CH₃⁸⁺ as a flat trigonal pyramid: a lower bound from the local energy of a combination of Slater functions

An electron moves around these fixed nuclei, with positions (x, y, z) in bohr:
  1: charge 6 at (0, 0, 0.002)
  2: charge 1 at (0.258, 0, −0.11)
  3: charge 1 at (−0.129, 0.223, −0.11)
  4: charge 1 at (−0.129, −0.223, −0.11)
E is the ground-state energy. In atomic units, without the constant repulsion between the nuclei, H = −∇²/2 + V, where V is the sum over the nuclei of −(charge)/(distance from the nucleus). Write Δ for ∇².
A variational calculation with many Gaussians gives E ≈ −27.936 (computed). The task is to prove a lower bound without a basis set.

Terms that are alike share a coefficient, and are written as sums:
  Σ is over all the nuclei
  Σ_A is over nucleus 1
  Σ_B is over nuclei 2, 3 and 4
  Σ_K is over the pairs (1, 2), (1, 3) and (1, 4), 0.28 apart
Inside a sum, a is the electron's distance from the first nucleus and b from the second. So |∇a| = 1 and Δa = 2/a, and c = ∇a·∇b is the cosine of the angle between the directions to the two nuclei. Also r² = x² + y² + z².

For a positive function P, which may have cusps but no kink across a surface, the local energy of φ = P is
  W = Hφ/φ = V − ΔP/(2P).
For any state ψ, integration by parts gives ⟨ψ|H − W|ψ⟩ = ∫|∇ψ − ψ∇φ/φ|²/2 ≥ 0, so E ≥ inf W (Barta's inequality). If P is a linear combination of fixed functions, W ≥ a given bound is one linear constraint on the coefficients for each point, so the best bound comes from linear programs, and needs no integrals. Only a few constraints are active. Adding a multiple of f to P changes W at the rate ((V − W)f − Δf/2)/P. The sum of these rates, weighted by the active constraints' Lagrange multipliers, is the rate at which the best bound starts to change, so it gives the coefficient's sign. The exception is an f that outgrows P far away, as a negative coefficient would then make P negative. Limits are for ε → 0⁺. Where W diverges, the constraint is that its leading coefficient is not negative, and the rates are those of that coefficient. The rates use the printed coefficients. Multipliers and optimized values are only computed. The multipliers add up to 1, apart from those where W diverges, and negligible ones are left out. “Proved” means that P > 0 and W ≥ the bound were verified for all configurations by interval arithmetic on boxes, with 1/r as a coordinate far away, and with each pole bounded through its coefficient. Proved bounds are rounded down, and the gaps and their percentages come from the bounds and E as printed.

Far away, W tends to −k²/2 if P falls off as exp(−kr), so the bound can only approach E if k ≤ √(−2E) ≈ 7.47. Start with equal orbitals on all the nuclei, P = Σ(exp(−7.1a)). At a nucleus, W has a pole with coefficient 7.1/P minus the charge. For one nucleus of each kind:
  nucleus 1: P ≈ 1.408, coefficient −0.957
  nucleus 2: P ≈ 1.220, coefficient 4.820
A negative pole leaves W unbounded below, so this gives no bound.

Each new term comes from a scan of simple ones, with exponents and constants sized from the variational calculation. Every candidate in turn is added, with all the coefficients roughly optimized, and is set aside if that fails or makes them very large. One of the rest is picked by how close its bound comes to the computed E, with a penalty for a long formula. The other candidates shown are sampled afterwards, favouring those that gain, but leaving out any that beat it or nearly tie. Pairs of the candidates shown are tried too, though some may be skipped. A pair is kept only if it looks clearly better than those tried that include the term picked and have no tiny coefficient. The search also tries dropping a term that it added earlier. These tries are reported only when they are adopted.

Round 1. About 60 candidates are tried for a term βf, including these:
  f = Σ_B(exp(−7.1a)), Δf = Σ_B((50.41 − 14.2/a) exp(−7.1a)).
  f = Σ_A(a² exp(−7.1a)), Δf = Σ_A((6 − 42.6a + 50.41a²) exp(−7.1a)). It outgrows P far away, so β ≥ 0.
  f = Σ_A(exp(−7.1a)/(0.5 + a)), Δf = Σ_A((−14.2/(a(0.5 + a)) + 50.41/(0.5 + a) − 2/(a(0.5 + a)²) + 14.2/(0.5 + a)² + 2/(0.5 + a)³) exp(−7.1a)).
  f = z² exp(−7.1√(0.05 + r²))/(0.05 + r²), Δf = (2/(0.05 + r²) − 49.7z²/((0.05 + r²)√(0.05 + r²)) − 14z²/(0.05 + r²)² + 50.41r²z²/(0.05 + r²)² + 35.5r²z²/((0.05 + r²)²√(0.05 + r²)) + 8r²z²/(0.05 + r²)³) exp(−7.1√(0.05 + r²)).
With all the coefficients optimized again:
  f | best β | bound
  Σ_B(exp(−7.1a)) | −0.92 | −32
  Σ_A(a² exp(−7.1a)) | no bound
  Σ_A(exp(−7.1a)/(0.5 + a)) | 4.0 | −36
  z² exp(−7.1√(0.05 + r²))/(0.05 + r²) | no bound
Keep Σ_B(exp(−7.1a)), so that P = Σ(exp(−7.1a)) + β Σ_B(exp(−7.1a)).
With β = −0.92, E ≥ −32.1 is proved, which leaves a gap of 4.2 to the computed E.
At the optimum, the active constraint is:
  (1) (−0.06, 0.1, −0.13), 0.14 from nucleus 3: multiplier 1

Round 2. About 55 candidates are tried for a term γf, including these:
  f = Σ_K(exp(−5.68a − 1.42b)), Δf = Σ_K((−11.36/a − 2.84/b + 2.0164(17 + 8c)) exp(−5.68a − 1.42b)).
  f = Σ_B(a² exp(−7.1a)), Δf = Σ_B((6 − 42.6a + 50.41a²) exp(−7.1a)). It outgrows P far away, so γ ≥ 0.
  f = Σ_K((a² − b²) exp(−10a)), Δf = Σ_K((−60a + 20b²/a + 100a² − 100b² + 40bc) exp(−10a)).
  f = Σ_A(exp(−10a)), Δf = Σ_A((100 − 20/a) exp(−10a)).
  f = Σ_K(exp(−5a − 5b)), Δf = Σ_K((−10/a − 10/b + 50 + 50c) exp(−5a − 5b)).
  f = Σ_K(exp(−7.1b)/(0.5 + a)), Δf = Σ_K((−14.2/(b(0.5 + a)) + 50.41/(0.5 + a) − 2/(a(0.5 + a)²) + 14.2c/(0.5 + a)² + 2/(0.5 + a)³) exp(−7.1b)).
With all the coefficients optimized again:
  f | rate at (1) | best γ | bound
  Σ_K(exp(−5.68a − 1.42b)) | 13 | 1.2 | −28.8
  Σ_B(a² exp(−7.1a)) | −1.1 | no gain (meaning under about 1% of what is left to gain)
  Σ_K((a² − b²) exp(−10a)) | 3.3 | 0.70 | −30.2
  Σ_A(exp(−10a)) | −4.3 | −0.24 | −30.9
  Σ_K(exp(−5a − 5b)) | 18 | 0.070 | −31.5
  Σ_K(exp(−7.1b)/(0.5 + a)) | 20 | 0.045 | −31.6
Keep Σ_K(exp(−5.68a − 1.42b)), so that P = Σ(exp(−7.1a)) + β Σ_B(exp(−7.1a)) + γ Σ_K(exp(−5.68a − 1.42b)).
With γ = 1.2 and β = −0.93, E ≥ −28.81 is proved, which leaves a gap of 0.87.
At the optimum, the active constraints are:
  (1) (−0.08, 0.13, −0.26), 0.18 from nucleus 3: multiplier 0.63
  (2) (0, 0, 0.12), 0.12 from nucleus 1: multiplier 0.37

Round 3. So far k = 7.1. Try other values in P = Σ(exp(−ka)) + β Σ_B(exp(−ka)) + γ Σ_K(exp(−0.8ka − 0.2kb)), optimizing the coefficients for each:
  k = 5.3: −36.53
  k = 5.9: −33.26
  k = 6.5: −30.15
  k = 7: −28.69
  k = 7.1: −28.78
  k = 7.4: −29.54
Keep k = 7, so that P = Σ(exp(−7a)) + β Σ_B(exp(−7a)) + γ Σ_K(exp(−5.6a − 1.4b)).
With γ = 0.9 and β = −0.93, E ≥ −28.7 is proved, which leaves a gap of 0.76.
At the optimum, the active constraints are:
  (1) (−0.073, 0.121, −0.227), 0.17 from nucleus 3: multiplier 0.69
  (2) (0, 0, 0.09), 0.088 from nucleus 1: multiplier 0.31

Round 4. About 55 candidates are tried for a term δf, including these:
  f = Σ_K(exp(−10a − 10b)), Δf = Σ_K((−20/a − 20/b + 200 + 200c) exp(−10a − 10b)).
  f = z² exp(−7√(0.05 + r²))/(0.05 + r²), Δf = (2/(0.05 + r²) − 49z²/((0.05 + r²)√(0.05 + r²)) − 14z²/(0.05 + r²)² + 49r²z²/(0.05 + r²)² + 35r²z²/((0.05 + r²)²√(0.05 + r²)) + 8r²z²/(0.05 + r²)³) exp(−7√(0.05 + r²)).
  f = Σ_K(exp(−7a − 3.5b)), Δf = Σ_K((−14/a − 7/b + 61.25 + 49c) exp(−7a − 3.5b)).
  f = Σ_B(exp(−7a)/(0.5 + a)), Δf = Σ_B((−14/(a(0.5 + a)) + 49/(0.5 + a) − 2/(a(0.5 + a)²) + 14/(0.5 + a)² + 2/(0.5 + a)³) exp(−7a)).
  f = Σ_K(ab exp(−3.5a − 3.5b)), Δf = Σ_K((2a/b + 2b/a − 7a(2 + c) − 7b(2 + c) + 2c + 24.5ab(1 + c)) exp(−3.5a − 3.5b)). It outgrows P far away, so δ ≥ 0.
  f = r² exp(−7√(0.05 + r²)), Δf = (6 + 49r⁴/(0.05 + r²) + 7r⁴/((0.05 + r²)√(0.05 + r²)) − 49r²/√(0.05 + r²)) exp(−7√(0.05 + r²)). It outgrows P far away, so δ ≥ 0.
  f = Σ_A(a² exp(−7a)), Δf = Σ_A((6 − 42a + 49a²) exp(−7a)). It outgrows P far away, so δ ≥ 0.
With all the coefficients optimized again:
  f | rates at (1), (2) | weighted sum | best δ | bound
  Σ_K(exp(−10a − 10b)) | −1.3, −1.9 | −1.5 | −0.094 | −28.57
  z² exp(−7√(0.05 + r²))/(0.05 + r²) | 2.6, 0.43 | 1.9 | 0.091 | −28.60
  Σ_K(exp(−7a − 3.5b)) | −1.5, −1.3 | −1.4 | −0.061 | −28.64
  Σ_B(exp(−7a)/(0.5 + a)) | 2.4, −13 | −2.4 | −0.025 | −28.65
  Σ_K(ab exp(−3.5a − 3.5b)) | 0.25, −1.2 | −0.20 | no gain
  r² exp(−7√(0.05 + r²)) | 0.031, −0.30 | −0.072 | no gain
  Σ_A(a² exp(−7a)) | 0.13, −0.58 | −0.090 | no gain
Keep Σ_K(exp(−10a − 10b)), so that P = Σ(exp(−7a)) + β Σ_B(exp(−7a)) + γ Σ_K(exp(−5.6a − 1.4b)) + δ Σ_K(exp(−10a − 10b)).
With δ = −0.09, γ = 0.9 and β = −0.924, E ≥ −28.58 is proved, which leaves a gap of 0.64.
At the optimum, the active constraints are:
  (1) (−0.06, 0.09, −0.23), 0.19 from nucleus 3: multiplier 0.49
  (2) (0, 0, 0.08), 0.078 from nucleus 1: multiplier 0.33
  (3) (−0.086, 0.148, −0.107), 0.087 from nucleus 3: multiplier 0.18

Round 5. About 55 candidates are tried for a term ηf, including these:
  f = Σ_A(a³ exp(−7a)), Δf = Σ_A((12a − 56a² + 49a³) exp(−7a)). It outgrows P far away, so η ≥ 0.
  f = Σ_K((b² − a²) exp(−10b)), Δf = Σ_K((20a²/b − 60b − 100a² + 40ac + 100b²) exp(−10b)).
  f = z² exp(−7√(0.05 + r²))/(0.05 + r²).
  f = Σ_K((a² − b²) exp(−10a)).
  f = Σ_K(b exp(−7a)), Δf = Σ_K((2/b − 14b/a + 49b − 14c) exp(−7a)). It outgrows P far away, so η ≥ 0.
With all the coefficients optimized again:
  f | rates at (1), (2), (3) | weighted sum | best η | bound
  Σ_A(a³ exp(−7a)) | −0.056, −0.11, −0.11 | −0.084 | no gain
  Σ_K((b² − a²) exp(−10b)) | 0.87, −0.14, 1.8 | 0.70 | 0.26 | −28.42
  z² exp(−7√(0.05 + r²))/(0.05 + r²) | 3.2, −0.074, −0.063 | 1.5 | 0.073 | −28.51
  Σ_K((a² − b²) exp(−10a)) | 0.92, −3.4, 0.99 | −0.49 | −0.048 | −28.55
  Σ_K(b exp(−7a)) | −0.94, 3.5, −5.5 | −0.30 | no gain
Keep Σ_K((b² − a²) exp(−10b)), so that P = Σ(exp(−7a)) + β Σ_B(exp(−7a)) + γ Σ_K(exp(−5.6a − 1.4b)) + δ Σ_K(exp(−10a − 10b)) + η Σ_K((b² − a²) exp(−10b)).
With η = 0.26, δ = −0.14, γ = 0.77 and β = −0.908, E ≥ −28.43 is proved, which leaves a gap of 0.49.
At the optimum, the active constraints are:
  (1) (0, 0, 0.1), 0.098 from nucleus 1: multiplier 0.4
  (2) (0, 0, −0.26), 0.26 from nucleus 1: multiplier 0.36
  (3) (−0.08, 0.14, −0.08), 0.10 from nucleus 3: multiplier 0.2
  (4) (−0.17, 0.3, −0.16), 0.10 from nucleus 3: multiplier 0.04

Round 6. About 55 candidates are tried for a term ζf, including these:
  f = Σ_B(a³ exp(−7a)), Δf = Σ_B((12a − 56a² + 49a³) exp(−7a)). It outgrows P far away, so ζ ≥ 0.
  f = z² exp(−7√(0.05 + r²))/(0.05 + r²).
  f = Σ_K(b² exp(−7a)), Δf = Σ_K((6 − 14b²/a + 49b² − 28bc) exp(−7a)). It outgrows P far away, so ζ ≥ 0.
One more from the sample is left out, because its weighted sum of rates is unreliable.
With all the coefficients optimized again:
  f | rates at (1), (2), (3), (4) | weighted sum | best ζ | bound
  Σ_B(a³ exp(−7a)) | −0.29, −0.048, −0.31, −0.47 | −0.21 | no gain
  z² exp(−7√(0.05 + r²))/(0.05 + r²) | 1.0, 4.7, −0.67, −0.26 | 1.9 | 0.052 | −28.34
  Σ_K(b² exp(−7a)) | 0.56, −0.98, −1.6, 0.24 | −0.44 | no gain
Keep z² exp(−7√(0.05 + r²))/(0.05 + r²), so that P = Σ(exp(−7a)) + β Σ_B(exp(−7a)) + γ Σ_K(exp(−5.6a − 1.4b)) + δ Σ_K(exp(−10a − 10b)) + η Σ_K((b² − a²) exp(−10b)) + ζz² exp(−7√(0.05 + r²))/(0.05 + r²).
With ζ = 0.05, η = 0.24, δ = −0.104, γ = 0.72 and β = −0.91, E ≥ −28.36 is proved, which leaves a gap of 0.42.
At the optimum, the active constraints are:
  (1) (−0.2, 0, −0.12), 0.23 from nuclei 1, 3 and 4: multiplier 0.41
  (2) (0, 0, 0.09), 0.088 from nucleus 1: multiplier 0.33
  (3) (−0.078, 0.135, −0.075), 0.11 from nucleus 3: multiplier 0.21
  (4) (−0.17, 0.3, −0.16), 0.10 from nucleus 3: multiplier 0.05

Round 7. About 50 candidates are tried for a term κf, including these:
  f = Σ_B(a exp(−20a)), Δf = Σ_B((2/a − 80 + 400a) exp(−20a)).
  f = Σ_K(exp(−7a − 3.5b)).
  f = Σ_B(a² exp(−10a)), Δf = Σ_B((6 − 60a + 100a²) exp(−10a)).
  f = Σ_K((a² − b²) exp(−10a)).
  f = Σ_K(exp(−5a − 5b)).
With all the coefficients optimized again:
  f | rates at (1), (2), (3), (4) | weighted sum | best κ | bound
  Σ_B(a exp(−20a)) | −0.40, −0.14, 0.82, 5.0 | 0.21 | 0.041 | −28.33
  Σ_K(exp(−7a − 3.5b)) | −1.6, −1.6, 6.9, −2.9 | 0.12 | no gain
  Σ_B(a² exp(−10a)) | 0.24, −0.31, −0.31, −0.76 | −0.11 | −0.21 | −28.33
  Σ_K((a² − b²) exp(−10a)) | 0.92, −3.3, 1.1, 0.51 | −0.46 | −0.84 | −28.24
  Σ_K(exp(−5a − 5b)) | −0.304, −4.64, 11.6, 1.96 | 0.88 | 0.070 | −28.31
Keep Σ_K((a² − b²) exp(−10a)), so that P = Σ(exp(−7a)) + β Σ_B(exp(−7a)) + γ Σ_K(exp(−5.6a − 1.4b)) + δ Σ_K(exp(−10a − 10b)) + η Σ_K((b² − a²) exp(−10b)) + ζz² exp(−7√(0.05 + r²))/(0.05 + r²) + κ Σ_K((a² − b²) exp(−10a)).
With κ = −0.8, ζ = 0.11, η = 0.34, δ = −0.24, γ = 1.5 and β = −0.868, E ≥ −28.24 is proved, which leaves a gap of 0.30.
At the optimum, the active constraints are:
  (1) (−0.2, 0, −0.12), 0.23 from nuclei 1, 3 and 4: multiplier 0.802
  (2) (−0.07, 0.12, −0.08), 0.12 from nucleus 3: multiplier 0.13
  (3) (−0.17, 0.3, −0.16), 0.10 from nucleus 3: multiplier 0.06
  (4) (0, 0, −0.03), 0.032 from nucleus 1: multiplier 0.008
  (5) (ε, 0, 0.002), on nucleus 1: the coefficient of 1/ε in W, multiplier 2.3

Round 8. About 50 candidates are tried for a term νf, including these:
  f = z² exp(−7√(0.1 + r²))/(0.1 + r²), Δf = (2/(0.1 + r²) − 49z²/((0.1 + r²)√(0.1 + r²)) − 14z²/(0.1 + r²)² + 49r²z²/(0.1 + r²)² + 35r²z²/((0.1 + r²)²√(0.1 + r²)) + 8r²z²/(0.1 + r²)³) exp(−7√(0.1 + r²)).
  f = Σ_K(exp(−3.5a − 3.5b)/(a + b)), Δf = Σ_K((−7/(a(a + b)) − 7/(b(a + b)) + 24.5(1 + c)/(a + b) − 2/(a(a + b)²) − 2/(b(a + b)²) + 14(1 + c)/(a + b)² + 4(1 + c)/(a + b)³) exp(−3.5a − 3.5b)).
  f = Σ_K(b exp(−7a)). It outgrows P far away, so ν ≥ 0.
  f = Σ_K((a − b)² exp(−3.5a − 3.5b)), Δf = Σ_K((4(a − b)/a − 7(a − b)²/a − 4(a − b)/b − 7(a − b)²/b + 4(1 − c) + 24.5(1 + c)(a − b)²) exp(−3.5a − 3.5b)).
  f = Σ_K(ab exp(−3.5a − 3.5b)). It outgrows P far away, so ν ≥ 0.
With all the coefficients optimized again:
  f | rates at (1), (2), (3), (4), (5) | weighted sum | best ν | bound
  z² exp(−7√(0.1 + r²))/(0.1 + r²) | −0.019, −0.19, −0.053, −0.31, −0.0000062 | −0.046 | −0.29 | −28.227
  Σ_K(exp(−3.5a − 3.5b)/(a + b)) | −8.2, 48, −6.1, 27, 0.99 | 1.8 | 0.025 | −28.199
  Σ_K(b exp(−7a)) | −0.60, −2.9, −0.52, 0.44, 0.20 | −0.43 | no gain
  Σ_K((a − b)² exp(−3.5a − 3.5b)) | −0.51, −0.80, 2.2, 2.2, 0.096 | −0.14 | −0.57 | −28.139
  Σ_K(ab exp(−3.5a − 3.5b)) | 0.081, −0.31, −0.17, −2.4, −0.074 | −0.17 | no gain
Keep Σ_K((a − b)² exp(−3.5a − 3.5b)), so that P = Σ(exp(−7a)) + β Σ_B(exp(−7a)) + γ Σ_K(exp(−5.6a − 1.4b)) + δ Σ_K(exp(−10a − 10b)) + η Σ_K((b² − a²) exp(−10b)) + ζz² exp(−7√(0.05 + r²))/(0.05 + r²) + κ Σ_K((a² − b²) exp(−10a)) + ν Σ_K((a − b)² exp(−3.5a − 3.5b)).
With ν = −0.6, κ = −0.37, ζ = 0.063, η = 0.16, δ = −0.15, γ = 0.84 and β = −0.8928, E ≥ −28.15 is proved, which leaves a gap of 0.21.

In all, P = Σ(exp(−7a)) − 0.8928 Σ_B(exp(−7a)) + 0.84 Σ_K(exp(−5.6a − 1.4b)) − 0.15 Σ_K(exp(−10a − 10b)) + 0.16 Σ_K((b² − a²) exp(−10b)) + 0.063z² exp(−7√(0.05 + r²))/(0.05 + r²) − 0.37 Σ_K((a² − b²) exp(−10a)) − 0.6 Σ_K((a − b)² exp(−3.5a − 3.5b))
gives E ≥ −28.15. The gap is 0.77% of the binding energy, −E.